Young-diagram inequalities for an SU(3) strip with two sites, two triangles and three squares per cell

For each n ∈ ℤ, the sites aₙ and bₙ have three states (colours), P swaps two sites, and

H = Σₙ [P(aₙ, bₙ) + P(bₙ, aₙ₊₁) + P(aₙ, bₙ₊₁) + P(bₙ, aₙ₊₂) + P(aₙ, aₙ₊₂)].

Bound the ground-state energy per cell, e, in exact rationals.

Bounds and percentage ranges are rounded outwards (lower ends down, upper ends up), but values after ≈ are rounded to the nearest. The gap and percentages come from the printed bounds.

Averaged over n, let x = ⟨P(aₙ, bₙ) + P(bₙ, aₙ₊₁)⟩/2, y = ⟨P(aₙ, bₙ₊₁) + P(bₙ, aₙ₊₂)⟩/2 and z = ⟨P(aₙ, aₙ₊₂)⟩, so that e = 2x + 2y + z. A block here is two groups of sites, with one coupling inside each and one between them. The sum P(A) of all swaps in a group equals Σ(column − row) over the boxes of its Young diagram, which has at most three rows and is written by row lengths. The swaps across are P(A; B) = P(A ∪ B) − P(A) − P(B), and α⊗β → γ gives the diagrams of A, B and A ∪ B. A block's lowest level, averaged over its images under the lattice's symmetries, is a linear inequality on the means, and a linear program combines these.

Single bonds give x ≥ −1, y ≥ −1 and z ≥ −1, so e ≥ −2 − 2 − 1 = −5. Such blocks of three gain nothing in x, y and z alone.

Blocks of four sites:
- P(a₁, a₃; b₁, b₂) is least for [11]⊗[2] → [211], at −2 + 1 − 1 = −2, tied with [2]⊗[11] → [211] and [2]⊗[2] → [22], so x + y ≥ −1 (the last optimum had −2).
- P(a₁, b₂, a₅; a₃) is least for [21]⊗[1] → [211], at −2 − 0 = −2, so x + 2z ≥ −2 (was −3).
- P(a₁, b₁, a₅; a₃) is least for [21]⊗[1] → [211], at −2 − 0 = −2, so y + 2z ≥ −2 (was −3).
Then e = (7/4)(x + y) + (1/4)(x + 2z) + (1/4)(y + 2z) ≥ −7/4 − 1/2 − 1/2 = −11/4 = −2.75. An optimal point is x = −1/2, y = −1/2, z = −3/4.

Blocks of five sites:
- P(a₁, b₁, b₂, a₅; a₃) is least for [22]⊗[1] → [221], at −2 − 0 = −2, tied with [31]⊗[1] → [311], so x + y + 2z ≥ −2 (was −5/2).
Then e = (3/2)(x + y) + (1/2)(x + y + 2z) ≥ −3/2 − 1 = −5/2 = −2.5. An optimal point is x = −1/2, y = −1/2, z = −1/2.

Blocks of six sites:
- P(a₁, b₁, b₂, b₃, b₄; a₃) is least for [32]⊗[1] → [321], at 0 − 2 = −2, tied with [41]⊗[1] → [411], so 2x + 2y + z ≥ −2 (was −5/2).
Then e = (2x + 2y + z) ≥ −2. An optimal point is x = 0, y = −1, z = 0.

All two-group blocks of up to six among nine consecutive sites (ordered a₁, b₁, a₂, …), with 12 unknowns, stay at −2.

From above, take products of antisymmetrized blocks. A swap is −1 inside one, and between blocks its mean is the chance of equal colours. Periods of 1, 2, 3 and 4 cells were searched.
- Single sites, repeated every four cells: give colour 1 to a₁, a₂, colour 2 to b₁, b₂, b₃, b₄ and colour 3 to a₃, a₄. Then x = 0, y = 0 and z = 0, so e ≤ 0.
- Pairs, repeated every four cells: antisymmetrize a₁a₃ in colours {1, 2} and a₂a₄ in colours {1, 2}; give colour 3 to b₁, b₂, b₃, b₄. Then x = 0, y = 0 and z = (−2×1 + 2×1/2)/4 = −1/4, so e ≤ −1/4 = −0.25.
- Up to three sites, repeated every three cells: antisymmetrize b₁b₂a₃ in a singlet and a₂b₃a₄ in a singlet. Then x = (4×1/3 − 2×1)/6 = −1/9, y = (4×1/3 − 2×1)/6 = −1/9 and z = (2×1/3 − 1)/3 = −1/9, so e ≤ −5/9 ≈ −0.5556.

Numerically, weighted clusters of 9 sites certify e ≥ −1.672 (1 s), and a matrix-product state of bond dimension 32 certifies e ≤ −1.277 (5 s). The gap between the rational bounds −2 and −5/9 is 1.44, about 49% of the best upper bound's depth below the infinite-temperature energy of 5/3. By the numerical bounds, the rational lower bound's own error is 22 to 51% of that gap.

The matrix-product state has x = −0.266, y = −0.201 and z = −0.343 (uncertified).

With coupling J on the z bonds, e = 2x + 2y + Jz. Other blocks then matter too:
- P(a₁, b₁, b₂, b₃, a₅; a₃) is least for [32]⊗[1] → [321], at 0 − 2 = −2, tied with [41]⊗[1] → [411], so 2x + y + 2z ≥ −2.
- P(a₁, b₁, b₂, b₄, a₅; a₃) is least for [32]⊗[1] → [321], at 0 − 2 = −2, tied with [41]⊗[1] → [411], so x + 2y + 2z ≥ −2.

J | optimal x, y, z | e ≥
0 to 1 | 0, −1, 0 | −2
1 to 8/3 | −2/5, −2/5, −2/5 | −8/5 − (2/5)J
8/3 to 4 | 0, 0, −1 | −J